A rank-one comparison for the transverse-field Ising model on a graph of five sites and seven bonds

Each site has a spin ½ with Pauli matrices X, Y, Z, and a string is a product of these. Enclose the lowest eigenvalue E₀ of
  (a) H = 2Z₁Z₂ + 2Z₁Z₃ + Z₁Z₄ + 2Z₂Z₃ + Z₂Z₄ + Z₃Z₄ + 2Z₄Z₅ − 4X₁ − 4X₂ − 4X₃ − 4X₄ − 4X₅
  (b) H = −2Z₁Z₂ − 2Z₁Z₃ − Z₁Z₄ − 2Z₂Z₃ − 2Z₂Z₄ − Z₃Z₄ − 2Z₄Z₅ − 4X₁ − 4X₂ − 4X₃ − 5X₄ − 4X₅
  (c) H = 2Z₁Z₂ + Z₁Z₃ + Z₁Z₄ + Z₂Z₃ + Z₂Z₄ + Z₃Z₄ + Z₄Z₅ − 3X₁ − 3X₂ − 2X₃ − 3X₄ − 3X₅

Bounds, including intermediate ones, are rounded outwards (lower ones down, upper ones up). Percentages come from the rounded numbers as printed.

(a) Write H = T + V, with T the field. Flipping all spins changes neither. In the Z basis and in binary order from all up, with the first spin kept up, V = 11, 7, 1, 5, 1, −3, −5, −1, 1, −3, −5, −1, −1, −5, −3, 1. Adding the two minima gives E₀ ≥ −20 − 5 = −25.

By Perron–Frobenius the ground state is even under that flip, and an even excitation of T's ground state φ reverses at least two X's. In the even sector, T's lowest level is −20 and its next is Δ = 2(4 + 4) = 16 higher, so there T ≥ −4 − 16|φ⟩⟨φ|. With D = V + 16.96, this gives H + 20.96 ≥ D − Δ|φ⟩⟨φ|. As D is positive, the right side is nonnegative just when ⟨φ|D⁻¹|φ⟩ ≤ 1/Δ, and φ weights all configurations equally. Counting equal values of V together, 16⟨φ|D⁻¹|φ⟩ is
  3/11.96 + 3/13.96 + 3/15.96 + 4/17.96 + 1/21.96 + 1/23.96 + 1/27.96 ≤ 0.9995 ≤ 16/16,
which proves E₀ ≥ −20.96.

For an upper bound, take these blocks side by side (unnormalized, with Z = 1 on ↑):
  2|↑↑↑⟩ + 3|↑↑↓⟩ + 3|↑↓↑⟩ + 3|↑↓↓⟩ + 3|↓↑↑⟩ + 3|↓↑↓⟩ + 3|↓↓↑⟩ + 2|↓↓↓⟩ on sites 1, 2 and 3, with ⟨X₁⟩ = ⟨X₂⟩ = ⟨X₃⟩ = 30/31, ⟨Z₁⟩ = ⟨Z₂⟩ = ⟨Z₃⟩ = 0, ⟨Z₁Z₂⟩ = ⟨Z₁Z₃⟩ = ⟨Z₂Z₃⟩ = −5/31
  3|↑↑⟩ + 4|↑↓⟩ + 4|↓↑⟩ + 3|↓↓⟩ on sites 4 and 5, with ⟨X₄⟩ = ⟨X₅⟩ = 24/25, ⟨Z₄⟩ = 0, ⟨Z₄Z₅⟩ = −7/25
A term's mean is the product of its parts' means in the blocks. This gives ⟨H⟩ = 2·(−5/31) + 2·(−5/31) + 2·(−5/31) + 2·(−7/25) − 4·(30/31) − 4·(30/31) − 4·(30/31) − 4·(24/25) − 4·(24/25) ≤ −20.8206.

Hence −20.96 ≤ E₀ ≤ −20.8206, a gap of 17% of the trial energy's depth below the lowest level of the field alone (at −20). Numerically (uncertified) E₀ ≈ −20.9321, so the upper bound has 80% of the slack.

(b) Now V = −12, −8, 0, −4, −2, 2, 6, 2, 0, 4, 4, 0, 2, 6, 2, −2. Adding the two minima gives E₀ ≥ −21 − 12 = −33.

In the even sector, T's lowest level is −21 and its next is Δ = 2(4 + 4) = 16 higher, so there T ≥ −5 − 16|φ⟩⟨φ|. With D = V + 18.06, this gives H + 23.06 ≥ D − Δ|φ⟩⟨φ|. Then 16⟨φ|D⁻¹|φ⟩ is
  1/6.06 + 1/10.06 + 1/14.06 + 2/16.06 + 3/18.06 + 4/20.06 + 2/22.06 + 2/24.06 ≤ 0.9994 ≤ 16/16,
which proves E₀ ≥ −23.06.

For an upper bound, start from the state with X₁ = X₂ = X₃ = X₄ = X₅ = 1. With c = cos θ and s = sin θ, U = exp(iθG/2) has U†PU = cP + i·sPG if P anticommutes with G. Apply U in turn for
  G = Z₂Y₃, c₁ = 24/25, s₁ = 7/25
  G = Y₁Z₃, c₂ = 24/25, s₂ = 7/25
  G = Z₂Y₄, c₃ = 24/25, s₃ = 7/25
  G = Y₁Z₂, c₄ = 24/25, s₄ = 7/25
Only products of the fixed strings have nonzero means in the starting state, so ⟨Z₁Z₂⟩ = s₁s₂c₄ + c₂s₄ = 5376/15625, ⟨Z₁Z₃⟩ = s₂c₄ + s₁c₂s₄ = 5376/15625, ⟨Z₁Z₄⟩ = s₁s₂s₃c₄ + c₂s₃s₄ = 37632/390625, ⟨Z₂Z₃⟩ = s₁ = 7/25, ⟨Z₂Z₄⟩ = s₃ = 7/25, ⟨Z₃Z₄⟩ = s₁s₃ = 49/625, ⟨Z₄Z₅⟩ = 0, ⟨X₁⟩ = c₂c₄ − s₁s₂s₄ = 14057/15625, ⟨X₂⟩ = c₁c₃c₄ = 13824/15625, ⟨X₃⟩ = c₁c₂ = 576/625, ⟨X₄⟩ = c₃ = 24/25, ⟨X₅⟩ = 1. This gives ⟨H⟩ = −2·(5376/15625) − 2·(5376/15625) − 37632/390625 − 2·(7/25) − 2·(7/25) − 49/625 − 4·(14057/15625) − 4·(13824/15625) − 4·(576/625) − 5·(24/25) − 4 ≤ −22.2949.

Hence −23.06 ≤ E₀ ≤ −22.2949, a gap of 59% of the trial energy's depth below the lowest level of the field alone (at −21). Numerically E₀ ≈ −22.8014, so the upper bound has 66% of the slack.

(c) Now V = 8, 6, 0, 2, 2, 0, −2, 0, 0, −2, −4, −2, −2, −4, −2, 0. Adding the two minima gives E₀ ≥ −14 − 4 = −18.

In the even sector, T's lowest level is −14 and its next is Δ = 2(2 + 3) = 10 higher, so there T ≥ −4 − 10|φ⟩⟨φ|. With D = V + 10.77, this gives H + 14.77 ≥ D − Δ|φ⟩⟨φ|. Then 16⟨φ|D⁻¹|φ⟩ is
  2/6.77 + 5/8.77 + 5/10.77 + 2/12.77 + 1/16.77 + 1/18.77 ≤ 1.5994 ≤ 16/10,
which proves E₀ ≥ −14.77.

For an upper bound, take these blocks side by side:
  3|↑↑↑⟩ + 4|↑↑↓⟩ + 5|↑↓↑⟩ + 5|↑↓↓⟩ + 5|↓↑↑⟩ + 5|↓↑↓⟩ + 4|↓↓↑⟩ + 3|↓↓↓⟩ on sites 1, 2 and 3, with ⟨X₁⟩ = ⟨X₂⟩ = 14/15, ⟨Z₁⟩ = ⟨Z₂⟩ = ⟨Z₃⟩ = 0, ⟨X₃⟩ = 74/75, ⟨Z₁Z₂⟩ = −1/3, ⟨Z₁Z₃⟩ = ⟨Z₂Z₃⟩ = −7/75
  4|↑↑⟩ + 5|↑↓⟩ + 5|↓↑⟩ + 4|↓↓⟩ on sites 4 and 5, with ⟨X₄⟩ = ⟨X₅⟩ = 40/41, ⟨Z₄⟩ = 0, ⟨Z₄Z₅⟩ = −9/41
This gives ⟨H⟩ = 2·(−1/3) − 7/75 − 7/75 − 9/41 − 3·(14/15) − 3·(14/15) − 2·(74/75) − 3·(40/41) − 3·(40/41) ≤ −14.4998.

Hence −14.77 ≤ E₀ ≤ −14.4998, a gap of 54% of the trial energy's depth below the lowest level of the field alone (at −14). Numerically E₀ ≈ −14.6700, so the upper bound has 63% of the slack.